A spin-3 Bose gas with collision energies 0, 3, 7, 6: bounds for all particle numbers

N bosons of spin f = 3 share one spatial mode, so each has 7 states. With n_F the number of pairs of total spin F = 0, 2, 4, 6,
H = 3 n₂ + 7 n₄ + 6 n₆.
Bound the ground-state energy E_N for every N, and the energy per pair e = lim 2E_N/N².

Bounds are rounded outwards (lower ones down, upper ones up). Gaps and percentages come from the printed numbers.

The energy per pair is linear in the fractions x_F of pairs with each F, and any condensate bounds it from above. In one Zeeman state the x_F are squared Clebsch–Gordan coefficients, and the energies are about 6 for |3⟩, 6.455 for |2⟩, 5.403 for |1⟩ and 4.805 for |0⟩. The lowest has x = (1/7, 4/21, 18/77, 100/231). Among all superpositions of two Zeeman states, the following have the two lowest interior minima. The state √p |3⟩ + √(1 − p) |−3⟩ has 6 p² + 6 (1 − p)² + (403/77) p(1 − p), which is 1327/308 ≤ 4.309 at p = 1/2. The state √p |1⟩ + √(1 − p) |−1⟩ has (416/77) p² + (416/77) (1 − p)² + (563/77) p(1 − p), which is 1395/308 ≤ 4.530 at p = 1/2. A search over all 7 amplitudes finds nothing below the best of these, so e ≤ 4.309, with x ≈ (0.143, 0.298, 0.058, 0.501).

For k = 1, …, 6, the rank-k multipole's square, N + 2 Σ R_k(F) n_F with the 6j symbol R_k(F) = 7{3 3 F; 3 3 k}, isn't negative. So G_k = Σ R_k(F) x_F ≥ −1/(N − 1), which tends to 0. Minimizing over the x_F under such conditions bounds e from below. Start from e ≥ 0 at x₀ = 1, and each time impose the violated one that gains most.
1. G₁ = (−12 x₀ − 9 x₂ − 2 x₄ + 9 x₆)/12 is −1 there. Imposing G₁ ≥ 0 gives e ≥ 3.428, at x₀ = 3/7 and x₆ = 4/7. In its place, G₃ (which was −1.0) would give 2.571 and G₅ (which was −1.0) would give 2.117.
2. G₃ = (−6 x₀ + x₂ + x₄ + x₆)/6 is −1/3 there. Imposing G₃ ≥ 0 gives e ≥ 4.142, at x₀ = 1/7, x₂ = 1/3 and x₆ = 11/21. In its place, G₅ (which was −0.42) would give 4.142.
All 6 now hold. As Σ x_F = 1,
3 x₂ + 7 x₄ + 6 x₆ = 29/7 + 2 G₁ + (15/7) G₃ + (17/6) x₄,
so for every N, (29/7) N(N − 1) − (29/7) N ≤ 2E_N ≤ (1327/308) N(N − 1).

Unrounded, the best condensate has G₁ = 0, G₂ ≈ 0.42, G₃ = 0, G₄ ≈ 0.045, G₅ = 0, G₆ ≈ 0.27. With its energy rounded up to 4.309, the excess of 0.167 over 4.142 comes from the certificate's terms (multiplier times value in the unrounded state), led by (17/6)·0.0584 for x₄ (99%). The other 1% is rounding.

Any q of the bosons have at least the q-particle ground energy, so that energy per pair also bounds e. It can be taken for the plain H, or after subtracting the best multiples of the G_k.
q | levels | e ≥, plain | e ≥, with G_k | gap | time
2 | 4 | 0.000 | 4.142 | 13% | <1 ms
3 | 8 | 2.953 | 4.186 | 9.7% | 0.1 s
4 | 18 | 2.953 | 4.207 | 8.1% | 0.2 s
6 | 58 | 3.520 | 4.233 | 6.0% | 0.2 s
8 | 151 | 3.754 | 4.255 | 4.3% | 0.2 s
12 | 676 | 3.961 | 4.271 | 3.0% | 1 s
Gaps are shares of 39/7 − 4.309, the gain over the mean pair energy. So 4.271 ≤ e ≤ 4.309, with the lower bound from the row q = 12, whose own certificate isn't printed. With the energy capped at that upper bound, the linear program proves that the optimal condensate has 0.122 ≤ x₀ and a spin per boson, √(12 G₁), of at most 0.91.

At finite N, the bounds on E_N are:
N | ≥ (same certificate) | ≥ (linear program at this N) | ≤ (diagonalization) | ≤ (condensate)
8 | 99.4 | 99.4 | 105.2 | 120.7
9 | 130.5 | 130.5 | 139.8 | 155.2
12 | 248.5 | 248.5 | 261.5 | 284.4
16 | 464.0 | 464.0 | 486.7 | 517.1
24 | 1093.7 | 1093.7 | 1144.0 | 1189.2